An electron outside a neutral metal sphere

The sphere has radius a = 15 and charge 0, and the electron has ℓ = 1. At height z, with the centrifugal term included, v = 0.25/z − 0.25/(z + 30) − 8.5/(z + 15)². In atomic units H = −½ d²/dz² + V on the continuum z > 0, with a hard wall at 0 and V = −v. Enclose E, the lowest level.

Bounds are rounded outwards (lower ones down, upper ones up). Gaps and percentages come from the printed numbers.

Near 0, v ≈ 0.25/z − 83/1800, and far out v ≈ −1/(z + 15)² + 1687.5/(z + 15)⁴.

The positive function ψ = z (z + 13)^(−2.21) exp(−0.08z) has
  Hψ/ψ = V − 0.0032 + 0.25/z − 0.3468/(z + 13) − 3.54705/(z + 13)².
Interval arithmetic shows that this exceeds −0.00516 everywhere, so by Barta's theorem E does too.
Some values, each from the unrounded v:
z | z·v | V | Hψ/ψ
0.3 | 0.237 | −0.789 | −0.00477
0.9 | 0.212 | −0.236 | −0.00480
2 | 0.176 | −0.0878 | −0.00486
4 | 0.126 | −0.0316 | −0.00497
6 | 0.0927 | −0.0154 | −0.00506
9 | 0.0595 | −0.00661 | −0.00513
10 | 0.0515 | −0.00515 | −0.00513
20 | 0.0112 | −5.61e-4 | −0.00503
40 | −0.00525 | 1.31e-4 | −0.00462

Temple's E ≥ ⟨H⟩ − variance/(ρ − ⟨H⟩) needs a floor ρ under all but one level. Counting nodes in a staircase below V gives ρ = −0.00009. The trial φ = z exp(−0.25z) has Hφ = z (−0.03125)exp(−0.25z) + (V + 0.25/z)φ, so ⟨H⟩ ≈ 0.031250 − 0.034814 = −0.003564, the first term being kinetic, with variance 4.29e-5. Subtracting 4.29e-5/0.00347 gives E ≥ −0.016.

Lehmann's and Ritz's bounds from z (1 + (α − 0.25)z)exp(−αz), with a geometric sequence of α chosen afresh in each row. The moments (uncertified) are Ritz's, and the variance is that of the mixture with the highest Temple bound. Gaps are relative to the binding at the best upper bound.
functions | first α | ratio | ⟨z⟩ | ⟨v⟩ | variance | lower | upper | gap/binding | seconds, given the α
1 | 0.25 | – | 6.00 | 0.0348 | 4.3e-5 | −0.016 | −0.003 | 2.6 | 0.01
2 | 0.2 | 1.2 | 8.68 | 0.0233 | 1.7e-6 | −0.00536 | −0.00502 | 0.067 | 0.02
3 | 0.17 | 1.5 | 8.67 | 0.0229 | 3.7e-8 | −0.0050487 | −0.0050420 | 0.0013 | 0.02
5 | 0.2 | 1.2 | 8.63 | 0.0230 | 2.5e-8 | −0.0050449 | −0.0050416 | 6.5e-4 | 0.03
8 | 0.09 | 1.3 | 8.66 | 0.0229 | 4.0e-12 | −0.00504280195 | −0.00504280155 | 7.9e-8 | 0.03

So −0.00504280195 ≤ E ≤ −0.00504280155. Half of the variance comes from z < 4.3 with one function, and from z < 70 with 8. Relative to the binding energy, the earlier lower bound falls short of the best upper one by 2.3% (Barta). The state is bound by about 137 meV, 0.46 nm above the wall on average.